Error bounds on the occupation of 8π in GaBr

GaBr has a bond of 2.40 Å, with z pointing from Ga to Br. Ĥ is the Coulomb Hamiltonian of 10 electrons (56 more are frozen) in 8 orbitals: 13σ² 14σ² 7π⁴ 15σ² of Hartree–Fock (RHF) in cc-pVTZ, and the 3 virtual combinations closest to the STO-3G space. Its rounded integrals define a finite-basis problem, not the continuum one. Energies are in mEh, with totals counted from E(RHF) = −4495.826 Eh. The Fock levels are 13σ −970 (92% on Br), 14σ −516 (52% on Ga), 7π −404 (96% on Br), 15σ −344 (66% on Ga), 8π 106 (96% on Ga) and 16σ 253 (76% on Ga). Percentages are uncertified weights of orbitals on atoms and, below, of vectors in excitations i → a of the RHF determinant (only the largest are listed).

ψ is the lowest of 328 ¹A₁ states (in C₂v), and A is the occupation of 8π, the number of electrons in that shell. Operators are projected on these states. Atomic orbitals are the valence STO-3G functions, projected on the active orbitals and Löwdin-orthogonalized. Enclose ⟨A⟩ in ψ from the means E, a and standard deviations σ, Δ of Ĥ, A in trial states φ: the normalized Møller–Plesset wavefunctions through a given order. A sharp floor under the second level may be used. Bounds are rounded outwards. Widths are taken from the printed bounds; other table entries, intermediate steps and diagnostics use unrounded values.

As an exception, ratios quoted in the text come from the printed numbers. Bounds on sin θ are rounded up, and the worst-case cos θ down.

The one-electron matrix of A has the rounded eigenvalues 0 (×6), 1 (×2). Filling the unrounded ones from either end with 5 pairs gives A₋ = 0 ≤ A ≤ A₊ = 4. The determinant is an eigenstate of A, with Δ = 0, and its σ² = 160² is 21% 14σ 15σ → 8π², 14% 15σ² → 16σ² and 14% 15σ² → 8π². The second ¹A₁ level (89% 7π → 8π), rounded down, is β = 231. A verified Cholesky factorization of Ĥ − β plus a rank-one term proves that only ψ lies below it (this step needs the whole matrix, and is not timed below).

Write ψ = φ cos θ + χ sin θ, with χ ⊥ φ. Any admixture of levels above β adds to the spread of φ's energy, so (Temple, Eckart) tan θ ≤ σ/(β − E), which for order 1 is 64.09/(231 + 28.1): at worst, sin θ = 0.241 and cos θ = 0.9705. If B ⪰ 0 has mean b in φ, Cauchy–Schwarz gives ⟨B⟩ ≥ ⟨ψ|B|φ⟩²/b ≥ (b cos θ − Δ sin θ)²/b for a positive bracket (Weinhold). Here a = 0.027 and Δ = 0.2258. For B = A the bracket is 0.027×0.9705 − 0.2258×0.241 = −0.028, which adds nothing to A₋. For B = 4 − A the bracket is 3.973×0.9705 − 0.2258×0.241 = 3.801, so ⟨A⟩ ≤ 4 − 3.801²/3.973 ≈ 0.37.

The same steps for each trial state, with the milliseconds taken to find it, give:
φ | dimension | ms | E | σ | a | Δ | sin θ ≤ | lower | upper
RHF | 1 | <0.1 | 0.0 | 160 | 0.000 | 0 | 0.570 | A₋ | 1.30
order 1 | 44 | 0.3 | −28.1 | 64.1 | 0.027 | 0.226 | 0.241 | A₋ | 0.37
order 2 | 251 | 0.4 | −32.5 | 31.1 | 0.052 | 0.312 | 0.118 | A₋ | 0.18
order 3 | 328 | 0.5 | −33.3 | 20.1 | 0.066 | 0.351 | 0.0759 | 0.02 | 0.15
order 4 | 328 | 0.6 | −33.5 | 17.0 | 0.072 | 0.365 | 0.0642 | 0.03 | 0.14
order 6 | 328 | 0.7 | −33.5 | 17.6 | 0.075 | 0.373 | 0.0664 | 0.03 | 0.15
order 8 | 328 | 0.8 | −33.5 | 20.2 | 0.076 | 0.374 | 0.0761 | 0.02 | 0.16

The width at order 4 is 145% of 0.0757, the distance from RHF's 0 to the uncertified true 0.0757.

Diagonalization (uncertified) gives E₀ = −33.59 and ⟨A⟩ = 0.0757, and locates the slack. For some of the trial states, the table compares the bound on sin θ that an exact E₀ would allow with the true value, and then shows what the error χ is made of and how much it changes ⟨A⟩:
φ | E − E₀ | Eckart's √((E − E₀)/(β − E₀)) | true sin θ | χ | cosine of χ and (A − a)φ | linear term, sin 2θ ⟨χ, Aφ⟩ | ⟨A⟩ − a
order 1 | 5.5 | 0.15 | 0.095 | 72% doubles | 0.80 | 0.034 | 0.048
order 2 | 1.0 | 0.063 | 0.041 | 69% doubles | 0.83 | 0.021 | 0.024
order 3 | 0.25 | 0.031 | 0.018 | 42% doubles | 0.70 | 0.0089 | 0.0094
order 4 | 0.097 | 0.020 | 0.0084 | 45% doubles | 0.59 | 0.0036 | 0.0037
order 6 | 0.066 | 0.016 | 0.0041 | 33% quadruples | 0.12 | 0.00036 | 0.00041

At order 2, the bound on sin θ is 2.9 times the truth: it allows for an error only 265 above E₀, while the root-mean-square excitation is 767.

With order 4's sin θ ≤ 0.0642, other observables are bounded too:
observable | range | RHF | a | Δ | lower | upper
Ga–Br spin correlation, the scalar product of the valence spins on the two atoms | [−3.75, 0] | −0.4 | −0.46 | 0.510 | −0.54 | −0.39
quadrupole moment Θ_zz, ½Σq(3z² − r²) over all charges q, about the centre of nuclear charge (in ea₀²) | [−25.9, 25.9] | −2.7 | −2.0 | 9.09 | −3.3 | −0.7

Varying Ga–Br, with new orbitals, order 4 gives:
Ga–Br | β − E | σ | sin θ ≤ | range | a | Δ | lower | upper
2.10 Å | 309 | 10.1 | 0.0325 | [0, 4] | 0.070 | 0.361 | 0.048 | 0.098
2.40 Å | 264 | 17.0 | 0.0642 | [0, 4] | 0.07 | 0.365 | 0.03 | 0.14
2.80 Å | 217 | 24.6 | 0.113 | [0, 4] | 0.07 | 0.366 | 0.01 | 0.21
3.20 Å | 182 | 28.4 | 0.154 | [0, 4] | 0.07 | 0.365 | A₋ | 0.28
3.80 Å | 151 | 29.8 | 0.194 | [0, 4] | 0.07 | 0.362 | A₋ | 0.36